Where Temple's bound loses for ¹Σg⁺, ³Σu⁺ and ¹Σu⁺ in two electrons on four charges 1/2 (line with spacings R, 3R/2 and R, R = 3 bohr)

Two electrons move in the continuum around fixed point charges: X(1), X(2), X(3) and X(4) lie on a line in that order, with spacings R, 3R/2 and R, where R = 3. In atomic units Ĥ = h₁ + h₂ + 1/r₁₂, with h = −∇²/2 − (1/2)/r_X(1) − (1/2)/r_X(2) − (1/2)/r_X(3) − (1/2)/r_X(4). Energies omit the Coulomb energy among the centres, 2·(1/4)/3 + (1/4)/4.5 + 2·(1/4)/7.5 + (1/4)/10.5 ≈ 0.313. The point group is D∞h, of whose rotations about the z axis only multiples of 45° are used to sort the states. In each of the sectors ¹Σg⁺ (totally symmetric), ³Σu⁺ (transforming like z) and ¹Σu⁺, the levels are E₀ ≤ E₁ ≤ …, with each multiplet counted once. How is a trial function's residual spread over kinetic energy, and what does weighting it gain?

Bounds are rounded outwards (lower ones and ρ down, upper ones up), and gaps and percentages come from the printed numbers. Gaps, w and w·m are rounded up, and shares of ‖r‖² down.

Certified lower bounds on the levels of h include −0.4834 (1σg), −0.4361 (1σu), −0.3141 (2σg) and −0.2347 (2σu). Their sums bound the levels of Ĥ, as the repulsion is positive. Bazley's projection, 1/r₁₂ ≥ (Q r₁₂ Q)⁻¹ with Q spanned by the pairs of 31 orbitals, restores part of it:

sector | some low configurations without repulsion | Bazley's E₀ ≥ | Bazley's E₁ ≥
¹Σg⁺ | (1σg)² −0.9668, (1σu)² −0.8722, 1σg 2σg −0.7975 | −0.7754 | −0.6369
³Σu⁺ | 1σg 1σu −0.9195, 1σu 2σg −0.7502, 1σg 2σu −0.7181 | −0.7710 | −0.5980
¹Σu⁺ | 1σg 1σu −0.9195, 1σu 2σg −0.7502, 1σg 2σu −0.7181 | −0.6545 | −0.5874

For a normalized ψ of K symmetrized correlated Gaussians, λ = ⟨Ĥ⟩ is an upper bound and r = (Ĥ − λ)ψ is the residual. If λ < ρ ≤ E₁, then (Ĥ − E₀)(Ĥ − ρ) ≥ 0, which gives Temple's E₀ ≥ λ − ‖r‖²/(ρ − λ). Even with half its kinetic energy, h is certified to stay above −0.66. So with T the electrons' kinetic energy and any s > 0, Ĥ + c ≥ (T + s)/2 for c = 1.32 + s/2. Dividing the product by Ĥ + c discounts the residual's short wavelengths, and gives the weighted bound E₀ ≥ λ − μ(ρ + c)/(ρ − λ) for a certified μ ≥ 2⟨r|(T + s)⁻¹|r⟩. Both norms are rounded up far enough to cover the rounding of λ.

Both norms come from m(t) = ⟨r|exp(−tT)|r⟩, in which kinetic energies above about 1/t are damped: ‖r‖² = m(0), and μ must be at least 2∫exp(−st)m(t)dt over t > 0. That integrand is convex, so trapezoids overestimate it, and any μ ≥ Σ w·m will do. The weight w is exp(−st) times the lengths of the intervals beside t, with 2/s for the unbounded one. Each sector's first table has m for several bases, and that sum for the largest, all rounded up. Its second compares some smaller bases' gaps with their error, estimated by the height δ of their λ above the best one.

¹Σg⁺ has ρ = −0.637, s = 0.2 and c = 1.42:

t | m, K = 16 | m, K = 64 | m, K = 256 | w | w·m
0 | 0.0191 | 0.00396 | 0.000501 | 2.00×10⁻⁵ | 1.01×10⁻⁸
2×10⁻⁵ | not computed | not computed | 3.49×10⁻⁵ | 0.000100 | 3.49×10⁻⁹
0.0001 | not computed | not computed | 1.23×10⁻⁵ | 0.000480 | 5.91×10⁻⁹
0.0005 | not computed | 0.000646 | 4.07×10⁻⁶ | 0.00190 | 7.74×10⁻⁹
0.002 | not computed | 0.000269 | 1.71×10⁻⁶ | 0.00950 | 1.63×10⁻⁸
0.01 | 0.00366 | 8.24×10⁻⁵ | 5.89×10⁻⁷ | 0.0480 | 2.83×10⁻⁸
0.05 | 0.00132 | 2.41×10⁻⁵ | 1.80×10⁻⁷ | 0.189 | 3.41×10⁻⁸
0.2 | 0.000468 | 6.59×10⁻⁶ | 5.04×10⁻⁸ | 0.913 | 4.61×10⁻⁸
1 | 6.98×10⁻⁵ | 8.02×10⁻⁷ | 6.24×10⁻⁹ | 3.93 | 2.46×10⁻⁸
5 | 4.83×10⁻⁶ | 6.35×10⁻⁸ | 4.52×10⁻¹⁰ | 5.16 | 2.34×10⁻⁹

The sum is at most 1.79×10⁻⁷. With μ = 1.80×10⁻⁷ and λ = −0.77462715 the gap is 1.80×10⁻⁷·0.783/0.13762715 ≤ 0.00000103, against Temple's 0.000501/0.13762715 ≤ 0.00365. So E₀ ∈ [−0.77462818, −0.77462715].

K | λ | δ | ‖r‖² | μ | Temple gap/δ | weighted gap/δ
1 | −0.731 | 0.0436 | 0.0730 | 0.0740 | 18 | 14
2 | −0.750 | 0.0246 | 0.0660 | 0.0457 | 24 | 13
4 | −0.7676 | 0.00703 | 0.0483 | 0.0142 | 53 | 12
8 | −0.7721 | 0.00253 | 0.0355 | 0.00551 | 104 | 13
16 | −0.77410 | 0.000527 | 0.0191 | 0.00135 | 264 | 15

³Σu⁺ has ρ = −0.598, s = 0.2 and c = 1.42:

t | m, K = 16 | m, K = 64 | m, K = 256 | w | w·m
0 | 0.0169 | 0.00290 | 0.000494 | 2.00×10⁻⁵ | 9.88×10⁻⁹
2×10⁻⁵ | not computed | not computed | 2.76×10⁻⁵ | 0.000100 | 2.76×10⁻⁹
0.0001 | not computed | not computed | 8.59×10⁻⁶ | 0.000480 | 4.13×10⁻⁹
0.0005 | not computed | 0.000338 | 3.03×10⁻⁶ | 0.00190 | 5.76×10⁻⁹
0.002 | 0.00668 | 0.000169 | 1.42×10⁻⁶ | 0.00950 | 1.35×10⁻⁸
0.01 | 0.00249 | 5.07×10⁻⁵ | 5.59×10⁻⁷ | 0.0480 | 2.69×10⁻⁸
0.05 | 0.00101 | 1.45×10⁻⁵ | 1.73×10⁻⁷ | 0.189 | 3.27×10⁻⁸
0.2 | 0.000336 | 4.15×10⁻⁶ | 4.50×10⁻⁸ | 0.913 | 4.11×10⁻⁸
1 | 4.17×10⁻⁵ | 4.51×10⁻⁷ | 4.70×10⁻⁹ | 3.93 | 1.85×10⁻⁸
5 | 3.48×10⁻⁶ | 2.76×10⁻⁸ | 2.96×10⁻¹⁰ | 5.16 | 1.53×10⁻⁹

The sum is at most 1.57×10⁻⁷. With μ = 1.57×10⁻⁷ and λ = −0.770234699 the gap is 1.57×10⁻⁷·0.822/0.172234699 ≤ 0.000000750, against Temple's 0.000494/0.172234699 ≤ 0.00287. So E₀ ∈ [−0.770235449, −0.770234699].

K | λ | δ | ‖r‖² | μ | Temple gap/δ | weighted gap/δ
4 | −0.7644 | 0.00583 | 0.0497 | 0.0121 | 51 | 10
8 | −0.7685 | 0.00173 | 0.0274 | 0.00371 | 93 | 10
16 | −0.76986 | 0.000375 | 0.0169 | 0.000896 | 262 | 11
32 | −0.770178 | 5.67×10⁻⁵ | 0.00814 | 0.000152 | 834 | 13
64 | −0.7702296 | 5.10×10⁻⁶ | 0.00290 | 1.46×10⁻⁵ | 3302 | 14

¹Σu⁺ has ρ = −0.588, s = 0.2 and c = 1.42:

t | m, K = 16 | m, K = 64 | m, K = 256 | w | w·m
0 | 0.0258 | 0.00569 | 0.000715 | 0.000100 | 7.15×10⁻⁸
0.0001 | not computed | not computed | 5.79×10⁻⁵ | 0.000500 | 2.90×10⁻⁸
0.0005 | not computed | not computed | 1.80×10⁻⁵ | 0.00190 | 3.42×10⁻⁸
0.002 | not computed | 0.000803 | 7.09×10⁻⁶ | 0.00950 | 6.74×10⁻⁸
0.01 | 0.0101 | 0.000271 | 2.37×10⁻⁶ | 0.0480 | 1.14×10⁻⁷
0.05 | 0.00359 | 7.61×10⁻⁵ | 7.93×10⁻⁷ | 0.189 | 1.50×10⁻⁷
0.2 | 0.00117 | 2.35×10⁻⁵ | 2.37×10⁻⁷ | 0.913 | 2.17×10⁻⁷
1 | 0.000183 | 3.53×10⁻⁶ | 3.13×10⁻⁸ | 3.93 | 1.24×10⁻⁷
5 | 1.49×10⁻⁵ | 2.83×10⁻⁷ | 2.24×10⁻⁹ | 5.16 | 1.16×10⁻⁸

The sum is at most 8.19×10⁻⁷. With μ = 8.19×10⁻⁷ and λ = −0.6520208 the gap is 8.19×10⁻⁷·0.832/0.0640208 ≤ 0.0000107, against Temple's 0.000715/0.0640208 ≤ 0.0112. So E₀ ∈ [−0.6520315, −0.6520208].

K | λ | δ | ‖r‖² | μ | Temple gap/δ | weighted gap/δ
2 | −0.616 | 0.0360 | 0.0609 | 0.0574 | 60 | 47
4 | −0.636 | 0.0160 | 0.0560 | 0.0310 | 73 | 34
8 | −0.6456 | 0.00642 | 0.0375 | 0.0110 | 101 | 25
16 | −0.6505 | 0.00152 | 0.0258 | 0.00330 | 272 | 29
32 | −0.65175 | 0.000271 | 0.0132 | 0.000677 | 764 | 33

At most 2.72 m(t) of ‖r‖² can lie at kinetic energies T < 1/t, so the rest lies higher. That share is shown for the largest basis, using a lower bound on its ‖r‖². The table also gives the factors by which the error and the two norms fall as K grows, and the enclosure's width relative to the ionization energy (the ion's ground energy, from a separate trial function, less this level's upper bound: −0.483 + 0.774 = 0.291 for ¹Σg⁺, −0.483 + 0.770 = 0.287 for ³Σu⁺, −0.483 + 0.652 = 0.169 for ¹Σu⁺).

sector | share of ‖r‖² | K | δ falls by | μ by | ‖r‖² by | width | seconds for the largest basis
¹Σg⁺ | 1 − 2.72·3.49×10⁻⁵/0.000499 ≥ 80% at T > 50000 | 4 → 16 | 13 | 11 | 2.5 | 0.00035% | 87
³Σu⁺ | 1 − 2.72·2.76×10⁻⁵/0.000492 ≥ 84% at T > 50000 | 16 → 64 | 74 | 61 | 5.8 | 0.00026% | 78
¹Σu⁺ | 1 − 2.72·5.79×10⁻⁵/0.000713 ≥ 77% at T > 10000 | 8 → 32 | 24 | 16 | 2.8 | 0.0063% | 85